Certified correlations of the spin-(1, ½) Heisenberg comb with single-ion anisotropy

Each cell n ∈ ℤ has spins aₙ and bₙ of lengths 1 and ½ (ħ = 1), and

H = Σₙ [aₙ·aₙ₊₁ + 0.5 aₙ·bₙ + 0.25 (aᶻₙ)²].

Bound the mean of O = bˣₙaˣₙ₊₁ + bʸₙaʸₙ₊₁, averaged over n, in every ground state, and then other correlations.

Bounds, including those on probabilities, are rounded outwards (lower ones down, upper ones up). Widths and probabilities come from the printed bounds.

The spectrum of O runs from about −0.707 to about 0.707. A matrix-product state of bond dimension χ = 48 has energy at most U = −1.4868 per cell. A ground state of H is a trial state for H + tΣₙO, so if that operator's energy is at least L(t), then t⟨O⟩ ≥ L(t) − U.

For t = 0.5, that operator is the sum of the translates of

K = 0.48 a₁·a₂ + 0.52 a₂·a₃ + 0.06 a₁·b₁ + 0.44 a₂·b₂ + 0.18 (aᶻ₁)² − 0.04 (aᶻ₂)² + 0.11 (aᶻ₃)² + 0.1 (bˣ₁aˣ₂ + bʸ₁aʸ₂) + 0.4 (bˣ₂aˣ₃ + bʸ₂aʸ₃).

The lowest sectors of K begin at −1.475 for total Sᶻ = 0, −1.474 for ±1 and −1.426 for ±2. So ⟨O⟩ ≥ (−1.475 + 1.4868)/0.5 ≥ 0.023.

For t = −2, take

K = 0.45 a₁·a₂ + 0.55 a₂·a₃ − 0.05 a₁·b₁ + 0.55 a₂·b₂ − 0.2 (aᶻ₁)² + 0.5 (aᶻ₂)² − 0.05 (aᶻ₃)² − 1.4 (bˣ₁aˣ₂ + bʸ₁aʸ₂) − 0.6 (bˣ₂aˣ₃ + bʸ₂aʸ₃).

The lowest sectors of K begin at −2.685 for total Sᶻ = 0, −2.671 for ±1 and −2.358 for ±2. So ⟨O⟩ ≤ (−2.685 + 1.4868)/(−2) ≤ 0.600.

Averaged over translations, any state's density matrix on the consecutive sites a₁, b₁, a₂, b₂, a₃, b₃, a₄ (written a₁…a₄) has equal marginals on its first and last five spins. Minimizing the energy over all such matrices, at round values of t picked with hindsight from the optimization below, gives:

t | L(t) | ⟨O⟩
−2 | −2.612 | ≤ 0.563
−1 | −2.032 | ≤ 0.546
−0.5 | −1.771 | ≤ 0.569
0.2 | −1.4872 | ≥ −0.002
0.5 | −1.439 | ≥ 0.095
1 | −1.523 | ≥ −0.037

With t optimized for each side, and shown rounded, the interval closes as follows. Each row rests on separate certificates, which are not printed. Widths are fractions of the operator's spectral range.

best cluster tried of each length, by L(0) | L(0) | best t (lower, upper) | ⟨O⟩ | width | time
a₁b₁a₂ | −1.979 | 1.174, −6.4 | −0.435 to 0.694 | 80% | 0.05 s
a₁…b₂ | −1.979 | 1.174, −6.4 | −0.435 to 0.694 | 80% | 0.07 s
a₁…a₃ | −1.592 | 0.507, −2.0 | 0.074 to 0.594 | 37% | 0.2 s
b₁…a₄ | −1.560 | 0.48, −1.16 | 0.083 to 0.567 | 34% | 0.3 s
a₁…a₄ | −1.552 | 0.446, −0.98 | 0.097 to 0.545 | 32% | 3 s

Without any U, a₁…a₄ allows −0.708 to 0.708; with U = −1.128 (χ = 1), −0.381 to 0.688; with U = −1.445 (χ = 2), 0.019 to 0.579; with U = −1.474 (χ = 4), 0.070 to 0.557.

The same method bounds other means. The last two columns, from the density matrix that gives L(0) and from the trial state, are uncertified.

operator | spectral range | proved on a₁…a₄ | width | at L(0) | trial state
aₙ·aₙ₊₁ | 3 | −1.469 to −1.187 | 9.4% | −1.363 | −1.298
aₙ·bₙ | 1.5 | −0.896 to −0.348 | 37% | −0.678 | −0.664
(aᶻₙ)² | 1 | 0.439 to 0.789 | 35% | 0.602 | 0.573
aᶻₙbᶻₙ | 1 | −0.360 to −0.005 | 36% | −0.179 | −0.141
aˣₙbˣₙ + aʸₙbʸₙ | 1.414 | −0.650 to −0.178 | 33% | −0.499 | −0.522
bᶻₙaᶻₙ₊₁ | 1 | −0.077 to 0.322 | 40% | 0.097 | 0.055
bˣₙaˣₙ₊₁ + bʸₙaʸₙ₊₁ | 1.414 | 0.097 to 0.545 | 32% | 0.371 | 0.399
aᶻₙaᶻₙ₊₁ | 2 | −0.657 to −0.157 | 25% | −0.366 | −0.299
aˣₙaˣₙ₊₁ + aʸₙaʸₙ₊₁ | 2.828 | −1.145 to −0.679 | 16% | −0.998 | −0.999

These averages over n have consequences. The spins aₙ and aₙ₊₁ are entangled for at least some n, as −1.187 < −1, the limit for separable states. The spins aₙ and bₙ add up to ½ with mean probability 56.5 to 93.1%. The spin aₙ has z component 0 with mean probability 21.1 to 56.1%. The sign of ⟨bᶻₙaᶻₙ₊₁⟩ stays open.